Classical spins with Dzyaloshinskii–Moriya terms on the NbO net, with J₁, D₁ and J₂

The infinite NbO net consists of the integer points (x, y, z) with one or two odd coordinates, with metric R² = x² + y² + z². Each site has a classical unit vector S in three dimensions, and each pair of class 1 has the energy J₁ S·S′ + D₁ n·(S×S′) and each pair of class 2 has the energy J₂ S·S′. For the separation (x, y, z) from S to S′, n is the shortest integer vector along it.

class | R² | example | pairs per site
1 | 1 | (1,0,0) to (1,1,0) | 2
2 | 2 | (1,0,0) to (0,1,0) | 4

Bound the ground-state energy per site, E₀, for (J₁, D₁, J₂) = (6, 2, 3), (1, −3, 1), (−1, −1, −2) and (3, −2, −1).

Decimal bounds are rounded outwards (lower ones down, upper ones up). Gaps come from the printed bounds.

The Luttinger–Tisza method relaxes |S| = 1 on every site to ⟨|S|²⟩ = 1 on average. The energy is then a quadratic form in Fourier modes, so E₀ ≥ min λ(k), where λ is the lowest eigenvalue of Λ = ½ Σ M e^(ik·r), summed over the separations r from one sublattice to another, with M the matrix of a bond S·MS′. Here k·r = ux + vy + wz, and the sublattices are those of (0,0,1), (0,1,0) and (1,0,0). The nonzero upper entries are
Λ(1x,2x) = Λ(1y,2y) = Λ(1z,2z) = J₁ cos u + 2J₂ cos v cos w
Λ(1x,3x) = Λ(1y,3y) = Λ(1z,3z) = J₁ cos v + 2J₂ cos u cos w
Λ(1x,3z) = −D₁ i sin v
Λ(1y,2z) = D₁ i sin u
Λ(1z,2y) = −D₁ i sin u
Λ(1z,3x) = D₁ i sin v
Λ(2x,3x) = Λ(2y,3y) = Λ(2z,3z) = J₁ cos w + 2J₂ cos u cos v
Λ(2x,3y) = D₁ i sin w
Λ(2y,3x) = −D₁ i sin w

Symmetric points of the zone, with some exact eigenvalues, are:
k₁ = (0°, 0°, 0°): −J₁ − 2J₂ (×6), 2J₁ + 4J₂ (×3)
k₂ = (180°, 0°, 0°): J₁ − 2J₂ (×6), 4J₂ − 2J₁ (×3)
k₃ = (90°, 90°, 0°): −J₁, J₁, and seven more
k₄ = (90°, 90°, 90°): −D₁ (×3), 0, D₁ (×3), and two more

For (6, 2, 3), the largest singular value of M is √40 in class 1 and 3 in class 2, so term by term E₀ ≥ −2·√40 − 4·3 ≥ −24.65.
In floating point, λ = −12, 0, −6.6332, −3.4641 at the symmetric points. The least found is −12.3246, at k = (18.4°, 0°, 0°). A grid of N steps along each reciprocal period misses at most B(2π/N)²/8, where B sums bounds on Λ's second derivatives in those phases. With B = 21, the grids N = 8, 64, 8192 (refined only where needed, in interval arithmetic) have the least λ = −12.0409, −12.3222, −12.32456, and so prove E₀ ≥ −13.7, −12.348, −12.3246, in 4 s. The eigenvector there would need |S|² = (3/2, 3/2, 0) on the sublattices.
Coplanar spins with periods (1,1,1), (1,−1,1), (−1,1,1), pointing along [−1,1,0] at (1,0,0); [0,−1,1] at (0,1,0); [1,0,−1] at (0,0,1), have energies per site, coupling by coupling, of (−6, 0, −6) and E = −12. Coplanar spins at azimuth k·r + φ on the site at r (one φ for each sublattice), with k = (6.6°, 0°, 0°), φ = (0°, 121.2°, −119.4°), all at polar angle 90° (as whenever none is given), turning right-handedly about (1,0,0) and averaged over a common phase, have energies (−5.9856, −0.0794, −5.9733) and E ≤ −12.0383. So −12.3246 ≤ E₀ ≤ −12.0383. Relative to the size of the upper bound, the gaps were 105% (terms) and 2.4% (Luttinger–Tisza).

For (1, −3, 1), the largest singular value of M is √10 in class 1 and 1 in class 2, so term by term E₀ ≥ −2·√10 − 4·1 ≥ −10.33.
Here λ = −3, −1, −4.3589, −5.1962 at the symmetric points. The least found is −5.1962, at k₄. With B = 9, the grids N = 8, 64, 8192 each have the least λ = −5.19615, and so prove E₀ ≥ −5.90, −5.207, −5.1962, in 4 s.
Noncoplanar spins, optimized in the 12-site cell with periods (1,1,1), (2,0,−2), (−1,3,−1) (directions not listed), have energies (−0.32690, −3.79759, −0.40899) and E ≤ −4.5334. So −5.1962 ≤ E₀ ≤ −4.5334. The gaps were 128% (terms) and 15% (Luttinger–Tisza).

For (−1, −1, −2), the largest singular value of M is √2 in class 1 and 2 in class 2, so term by term E₀ ≥ −2·√2 − 4·2 ≥ −10.83.
Here λ = −10, −6, −1.7321, −1.7321 at the symmetric points. The least found is −10.0372, at k = (6.4°, 0°, 0°). With B = 21/2, the grids N = 8, 64, 512 have the least λ = −10, −10.0369, −10.0372, and so prove E₀ ≥ −10.81, −10.050, −10.0374, in 4 s.
Parallel spins along (1,0,0) have energies (−2, 0, −8) and E = −10. Coplanar spins with k = (3.7°, 3.7°, 3.7°), φ = (0°, 0°, 0°), turning right-handedly about (1,1,1) and averaged over a common phase, have energies (−1.9958, −0.0745, −7.9667) and E ≤ −10.0370. So −10.0374 ≤ E₀ ≤ −10.0370. The gaps were 7.9% (terms) and 0.0040% (Luttinger–Tisza, at the level of rounding).

For (3, −2, −1), the largest singular value of M is √13 in class 1 and 1 in class 2, so term by term E₀ ≥ −2·√13 − 4·1 ≥ −11.22.
Here λ = −1, −10, −4.1231, −3.4641 at the symmetric points. The least found is −10.1923, at k = (170.4°, 9.6°, 9.6°). With B = 21/2, the grids N = 8, 64, 256 have the least λ = −10.0288, −10.1922, −10.1923, and so prove E₀ ≥ −10.84, −10.205, −10.1931, in 5 s.
Collinear spins with periods (2,0,0), (0,2,0), (0,0,2), pointing along [0,1,0] at (1,0,0), (0,1,0), (0,0,1); [0,−1,0] at (1,1,0), (1,0,1), (0,1,1), have energies (−6, 0, −4) and E = −10. Coplanar spins with k = (170.6°, 9.4°, 9.4°), φ = (0°, 0°, 180°), turning right-handedly about (1,−1,−1) and averaged over a common phase, have energies (−5.9194, −0.3772, −3.8933) and E ≤ −10.1899. So −10.1931 ≤ E₀ ≤ −10.1899. The gaps were 10% (terms) and 0.031% (Luttinger–Tisza).